Seven neutrons in the 0h11/2 shell with an attraction in J = 8 pairs alone: bounds on the ground state

Seven neutrons occupy one j = 11/2 orbit, a finite basis of 12 states. In MeV,
H = −n₈,
where n_J counts the pairs of angular momentum J = 0, 2, …, 10. The lowest level thus has as many J = 8 pairs as its quantum numbers permit. Bound E, the lowest of the 49 levels with any total spin I.

After allowing for any numerical error, bounds are rounded outwards (lower ones down, upper ones up), and the certificate's collected terms down. Gaps and percentages come from the printed numbers.

⟨H⟩ depends only on the mean n_J ≥ 0, so minimizing it under any conditions that every state obeys bounds E from below. There are 7·6/2 = 21 pairs, so E ≥ 21·(−1) = −21. That minimum has n₈ = 21.

The square of the rank-k multipole operator (k = 1, …, 11) can't be negative. Recoupled into pairs, it is G_k = 7 + 2 Σ R_k(J) n_J ≥ 0, with R_k(J) = −12{11/2 11/2 J; 11/2 11/2 k} (a 6j symbol). The five holes form pairs too. In a channel of w = 2J + 1 states, reordering the operators counts h_J = n_J + w(1 − 2·7/12) ≥ 0 of them, so n₀ ≥ 1/6, n₂ ≥ 5/6, n₄ ≥ 3/2, n₆ ≥ 13/6, n₈ ≥ 17/6 and n₁₀ ≥ 7/2. With v particles unpaired (the seniority), the quasi-spin Casimir gives n₀ = (7 − v)(7 − v)/24. The levels divide into 1 with v = 1, 14 with v = 3 and 34 with v = 5, so n₀ ≤ 3/2.

Of these 18 inequalities the minimum violates nine. Each step imposes the violated one that raises the bound most. Only the closest runners-up are named, and bounds come from the unrounded minima.
1. G₇ = 7 − (461890 n₀ − 204782 n₂ + 127585 n₄ − 114855 n₆ + 182055 n₈ + 27775 n₁₀)/230945 is −9.55 there. Imposing G₇ ≥ 0 gives E ≥ −15.30, at n₂ ≈ 5.70 and n₈ ≈ 15.30. In its place, G₂ (which was −14) would give −16.22, n₁₀ ≥ 7/2 would give −17.50 and n₆ ≥ 13/6 would give −18.84.
2. G₈ = 7 + (4862 n₀ − 2482 n₂ + 1921 n₄ − 1335 n₆ − 1173 n₈ − 77 n₁₀)/2431 is −6.20 there. Imposing G₈ ≥ 0 gives E ≥ −11.35, at n₂ ≈ 5.06, n₄ ≈ 4.60 and n₈ ≈ 11.34. In its place, n₁₀ ≥ 7/2 would give −13.20, n₄ ≥ 3/2 would give −14.01 and G₁ (which was −3.2) would give −14.22.
3. Imposing n₁₀ ≥ 7/2 gives E ≥ −10.73, at n₂ ≈ 3.90, n₄ ≈ 2.87, n₈ ≈ 10.72 and n₁₀ = 7/2. In its place, G₁ (which was −8.7) would give −11.04.
4. Imposing n₀ ≥ 1/6 gives E ≥ −10.66, at n₀ = 1/6, n₂ ≈ 4.06, n₄ ≈ 2.61, n₈ ≈ 10.66 and n₁₀ = 7/2. In its place, G₆ (which was −2.6) would give −10.70.
5. G₆ = 7 + (4862 n₀ − 1258 n₂ − 425 n₄ + 1203 n₆ − 1335 n₈ − 803 n₁₀)/2431 is −2.23 there. Imposing G₆ ≥ 0 gives E ≥ −10.64, at n₀ = 1/6, n₂ ≈ 2.293, n₄ ≈ 1.993, n₆ ≈ 2.416, n₈ ≈ 10.630 and n₁₀ = 7/2. In its place, n₆ ≥ 13/6 would give −10.64.
6. G₂ = 7 + (10010 n₀ + 7562 n₂ + 2690 n₄ − 2590 n₆ − 5110 n₈ − 550 n₁₀)/5005 is −0.62 there. Imposing G₂ ≥ 0 gives E ≥ −10.60, at n₀ ≈ 0.258, n₂ ≈ 2.52, n₄ ≈ 1.90, n₆ ≈ 2.22, n₈ ≈ 10.60 and n₁₀ = 7/2.
Now all 18 hold, and n₀ ≥ 1/6 is no longer tight. For a certificate, subtract the conditions with rounded multipliers, collect terms, and give all 21 pairs the lowest coefficient:
H ≥ H − 0.6926 G₇ − 0.5577 G₈ − 0.2117 h₁₀ − 0.1145 G₆ − 0.05392 G₂
≥ −9.1901 − 0.0671 n₀ − 0.0670 n₂ − 0.0671 n₄ − 0.0670 n₆ − 0.0670 n₈ − 0.0670 n₁₀
≥ −9.1901 − 21·0.0671 ≥ −10.60.
Leaving out one group at a time, the linear program falls to −11.12 without the even-rank G_k, to −11.04 without the odd-rank G_k and to −10.73 without the hole pairs, and can spare seniority.

Trial states in this sector bound E from above. The one of seniority 1, with n_J ≈ 1.50, 1.50, 2.70, 3.90, 5.10, 6.30, gives E ≤ −5.09. The best vector in 49 determinants (7 ms), with n_J ≈ 0.43, 1.97, 2.58, 3.86, 7.97, 4.19, gives E ≤ −7.96. The best vector's excess of 2.64 MeV over −10.60 comes from the certificate's terms (multiplier times value in the unrounded state), led by 0.6926·1.58 for G₇ (41%), 0.5577·1.81 for G₈ (38%), 0.1145·2.55 for G₆ (11%), 0.2117·0.689 for h₁₀ (6%) and 0.05392·1.64 for G₂ (3%). The other 1% is rounding and smaller terms.

For O of the form a†a†a† (T1) or a†a†a (T2), the three-body terms of O†O + OO† ≥ 0 cancel, which leaves 28 matrix conditions on the n_J, of size ≤ 6. Step 6 violates 18, above all T2 at rank 9/2. That one implies 253 n₀ − 2 n₂ + 86 n₄ + 84 n₆ − 66 n₈ − 6 n₁₀ ≥ 0, where step 6 has −310, and this cut alone gives −9.60. With all 28, a minimum (uncertified) has n_J ≈ 0.75, 2.19, 1.79, 3.61, 8.90, 3.76.
conditions | E ≥ | gap | time
sum rules | −21.00 | 511% | <1 ms
linear program | −10.60 | 104% | 1 ms
+ T1 | −9.70 | 68% | 20 ms
+ T2 | −8.90 | 37% | 30 ms
Gaps to the upper bound are shares of the 2.55 MeV of binding below −5.41, the mean energy of all states. So −8.90 ≤ E ≤ −7.96 MeV, with the lower bound from the T2 row, whose own certificate isn't printed.

Adding ⟨H⟩ ≤ −7.96 and extremizing each n_J encloses its mean in the true lowest state.
J | linear program | + T1, T2
0 | 0.16 to 1.50 | 0.20 to 1.34
2 | 0.83 to 3.88 | 1.49 to 2.65
4 | 1.50 to 4.53 | 1.50 to 3.40
6 | 2.16 to 5.78 | 2.93 to 4.73
8 | 7.96 to 10.60 | 7.96 to 8.90
10 | 3.50 to 7.98 | 3.72 to 5.42
An average state has n₈ = 119/22, so the lowest one has at least 1.4 times as many J = 8 pairs.